How many s, p and d electrons does Xe³⁹⁺ have?

Xe³⁹⁺ (phosphorus-like xenon) has 15 electrons and a fixed nucleus, with H = Σᵢ(−½∇ᵢ² − 54/rᵢ) + W (continuum, nonrelativistic, atomic units), where W sums 1/rᵢⱼ over 105 pairs. Let n count the electrons with orbital angular momentum l. Bound ⟨n⟩ in an exact ground state, of energy E.

Bounds are rounded outwards (lower ones down, upper ones up). The gap and percentages come from the printed numbers.

The Hartree–Fock determinant [Ne] 3s² 3p³ ⁴S° gives E ≤ −5924.5. So for any number t, a lower bound L on H + tn gives, in the ground state, t⟨n⟩ ≥ L − E ≥ L + 5924.5. Smearing the 15 electrons to Gaussians of width s lowers their repulsion, and their difference from a screening charge (charges q shaped like exp(−r²/a²)) has a positive Coulomb energy. Dropping that square gives Onsager's inequality W ≥ Σᵢu(rᵢ) − D, with u(r) = maxₛ[Σq erf(r/√(a² + s²))/r − 1/(√(2π)s)] and D = ΣΣqq′/√(π(a² + a′²)). That leaves independent electrons, whose lowest levels we add up. At t = 0, (q, a) = (1.8, 0.028), (6.7, 0.085), (6.4, 0.24) gives D ≤ 720.84 (the unrounded sum of self-energies near 46.2, 211, 68.1 and cross terms near 152, 53.8, 190). At a few radii, with one term for each Gaussian and the smeared electron's self-energy last, adding the terms as rounded:

r | best s | u(r) | screened charge 54 − ru
0.02 | 0.021 | 52 + 85 + 30 − 19 = 148 | 51.0
0.05 | 0.030 | 32.9 + 76.0 + 29.4 − 13.3 = 125.0 | 47.8
0.1 | 0.048 | 17.8 + 57.1 + 27.9 − 8.3 = 94.5 | 44.6
0.2 | 0.090 | 9.0 + 32.8 + 23.4 − 4.4 = 60.8 | 41.8
0.5 | 0.23 | 3.59 + 13.35 + 12.37 − 1.73 = 27.58 | 40.2

Lower bounds on the filled levels of −½∇² − 54/r + u are 1s² −1316.33, 2s² −273.02, 2p⁶ −264.39, 3s² −107.92, 3p³ −104.64, so E ≥ −5294.80 − 720.84 ≥ −6015.7. That gap, 91.2 or 1.5% of the upper bound's size, gets divided by t, so t can't be small, while a large t distorts the atom.

The term tn shifts every level of one l by t, so t > 0 bounds the count from below and t < 0 from above. Each time the screening is refitted and the levels are refilled. An l that the determinant leaves empty is only lowered. The table has the best t of a round series, and, if that gives information, a smaller and a larger one.

l | t | L | count
s | 70 | −5729.0 | ≥ 2.7
s | 150 | −5409.0 | ≥ 3.4
s | 300 | −5064.5 | ≥ 2.8
s | −20 | −6135.6 | ≤ 10.6
s | −50 | −6319.9 | ≤ 8.0
s | −100 | −6748.5 | ≤ 8.3
p | 70 | −5579.4 | ≥ 4.9
p | 150 | −5099.4 | ≥ 5.5
p | 300 | −4969.3 | ≥ 3.1
p | −70 | −6779.1 | ≤ 12.3
p | −150 | −7659.0 | ≤ 11.6
p | −300 | −9519.4 | ≤ 12.0
d | −70 | −6331.4 | ≤ 5.9
d | −150 | −6731.4 | ≤ 5.4
d | −300 | −8332.3 | ≤ 8.1

With the s levels raised by 150, (q, a) = (1.9, 0.029), (6.7, 0.085), (6.4, 0.24) gives D ≤ 735.18 and, per electron, the lower bounds 1s² −1164.52, 2p⁶ −263.30, 2s² −122.09, 3p⁵ −104.16, so H + tn ≥ −4673.82 − 735.18 ≥ −5409.0. Compared with t = 0, the filling has 2 more in 3p, with 2 fewer in 3s. Hence the s count is ≥ (−5409.0 + 5924.5)/150 ≥ 3.4.

With the p levels raised by 150, (q, a) = (1.9, 0.029), (7, 0.09), (6, 0.23) gives D ≤ 735.40 and, per electron, the lower bounds 1s² −1315.67, 2s² −271.74, 2p⁶ −113.11, 3s² −107.40, 3d³ −98.55, so H + tn ≥ −4363.93 − 735.40 ≥ −5099.4. Compared with t = 0, the filling has 3 more in 3d, with 3 fewer in 3p. Hence the p count is ≥ (−5099.4 + 5924.5)/150 ≥ 5.5.

With the d levels lowered by 150, (q, a) = (1.8, 0.029), (6.8, 0.089), (6.3, 0.21) gives D ≤ 747.10 and, per electron, the lower bounds 1s² −1315.51, 2s² −270.71, 2p⁶ −262.09, 3d⁵ −247.85, so H + tn ≥ −5984.23 − 747.10 ≥ −6731.4. Compared with t = 0, the filling has 5 more in 3d, with 2 fewer in 3s and 3 fewer in 3p. Hence the d count is ≤ (−6731.4 + 5924.5)/(−150) ≤ 5.4.

Taking the best rows, and that each count lies between 0 and 15:

l | determinant | certified
s | 2 + 2 + 2 | 3.4 to 8.0
p | 6 + 3 | 5.5 to 11.6
d | 0 | 0.0 to 5.4

The lower bounds account for 8.9 of the 15 electrons, or 59%. The table shows a positive mean count for s and p, and leaves that open for d.